Torsional levels of difluoro(fluoromethyl)silane

Let φ be the H–Si–C–F dihedral angle of difluoro(fluoromethyl)silane (SMILES FC[SiH](F)F). In cm⁻¹, on 2π-periodic functions,

H = −(d/dφ)F(d/dφ) + V, F = 1.14 − 0.01 cos φ − 0.07 cos 2φ,
V = 399 − 227 cos φ − 54 cos 2φ + 296 cos 3φ.

V was fitted to MP2/def2-TZVP energies along a relaxed scan (rms error 1 cm⁻¹), and F to the inverse reduced moment of inertia; the rounded numbers define H. Let E₀ < E₁ < … be the levels whose states are even in φ. Bound the ground level E₀ and the spacings above it, and find what they prove about the shape of difluoro(fluoromethyl)silane. All claims are about this model, not about experiment.

Bounds, including derived ones, the tabulated min U and any figure marked "at least", are rounded outwards (lower ones down, upper ones up). Percentages come from the printed numbers.

Between 0° and 180°, V peaks at 0° (414.0) and 122° (837.3). The well at 54° has V = 0.719 and V″ = 2591.42, so its harmonic quantum is √(2·1.15510·2591.42) = 77.374 and its harmonic ground level 39.406. The well at 180° has V = 276.000 and V″ = 2653.00, so its harmonic quantum is √(2·1.08000·2653.00) = 75.700 and its harmonic ground level 313.850.

For any S(φ), Barta's inequality with exp S gives E₀ ≥ min U, where U = V − (FS′)′ − FS′². A cosine series S makes U a polynomial in cos φ, whose minimum is checked by Sturm's theorem.

S = 16.5 cos φ − 6.7 cos 2φ gives U ≈ 135.6 + 46.1 cos φ + 83.1 cos 2φ + 33.5 cos 3φ + 100.6 cos 4φ + 7.3 cos 5φ − 3.1 cos 6φ, with the minima 20.8 at 53° and 27.0 at 130°.

S = −3.439 cos φ + 3.893 cos 2φ − 4.55 cos 3φ gives a U with the minima 37.00 at 48°, 36.99 at 62° and 37.59 at 151°.

S = 14.123 cos φ − 6.8617 cos 2φ − 0.333 cos 3φ − 0.984 cos 4φ gives a U with the minima 37.46 at 47°, 37.48 at 61° and 37.57 at 151°.

cosines in S | best min U found | distance to the upper bound 38.677066, relative to the zero-point energy 38.0 | time
1 | 0.7 | 99.9% | 60 ms
2 | 20.8 | 47% | 100 ms
3 | 36.9 | 4.7% | 100 ms
4 | 37.4 | 3.4% | 200 ms
6 | 38.52 | 0.41% | 400 ms
8 | 38.632 | 0.12% | 600 ms
12 | 38.6730 | 0.011% | 1.4 s

Excited levels need another argument. Keep cos mφ for m ≤ M. Within the omitted waves H ≥ 1.06m², and only the first 3 of them couple back, so a finite matrix bounds every level from below. That floor passes E₄ only from m ≈ √(313.3/1.06) = 17.2. The upper ends are Ritz values, and the results after this table use M = 36. Rows that would repeat the one above are left out.

M | E₀ | E₄ | time
6 | [−65, 66] | [109, 471] | 7 ms
12 | [33.8, 39.6] | [184, 315] | 10 ms
18 | [38.6745, 38.6804] | [285, 314] | 10 ms
24 | [38.677064, 38.677067] | [313.309638, 313.309665] | 20 ms
30 | [38.677065, 38.677066] | [313.309654, 313.309655] | 20 ms

In this table Barta's bound with 4 cosines is passed at M = 18. The lowest harmonic level, 39.406, is too high by at least 0.72.

With E₁ in [113.0113, 113.0114], the spacing E₁ − E₀ is 74.334 to 74.335. The same truncation works in the other sector, where the bounds are subtracted before rounding. Among sin mφ, the lowest level is 3.82×10⁻⁸ to 4.01×10⁻⁸ above E₀. E₀ is about 375.3 below the lowest peak, at 0°.

Which levels belong to the well at 180°? A Ritz vector's residual, over the certified distance to the neighbouring levels, bounds the error in any probability (Davis–Kahan), here by 3×10⁻⁵. The weights from 122° to 180°, with its symmetric images, are:

level | energy | weight
E₀ | [38.677065, 38.677066] | ≤ 0.001
E₁ | [113.0113, 113.0114] | ≤ 0.001
E₂ | [184.0584, 184.0585] | ≤ 0.001
E₃ | [251.4191, 251.4192] | ≤ 0.001
E₄ | [313.309654, 313.309655] | ≥ 0.999

So E₄ is the first of these levels to lie mostly in that range, and it is below the well's rim, 837.3. That conformer of difluoro(fluoromethyl)silane is 274.63 to 274.64 cm⁻¹ above the ground level. Against the well at 54°, the minima alone would say 275.28, and the harmonic levels 274.44.

Gaps and ratios use the printed bounds unless stated. Intermediate decimals and uncertified values are each rounded from full precision.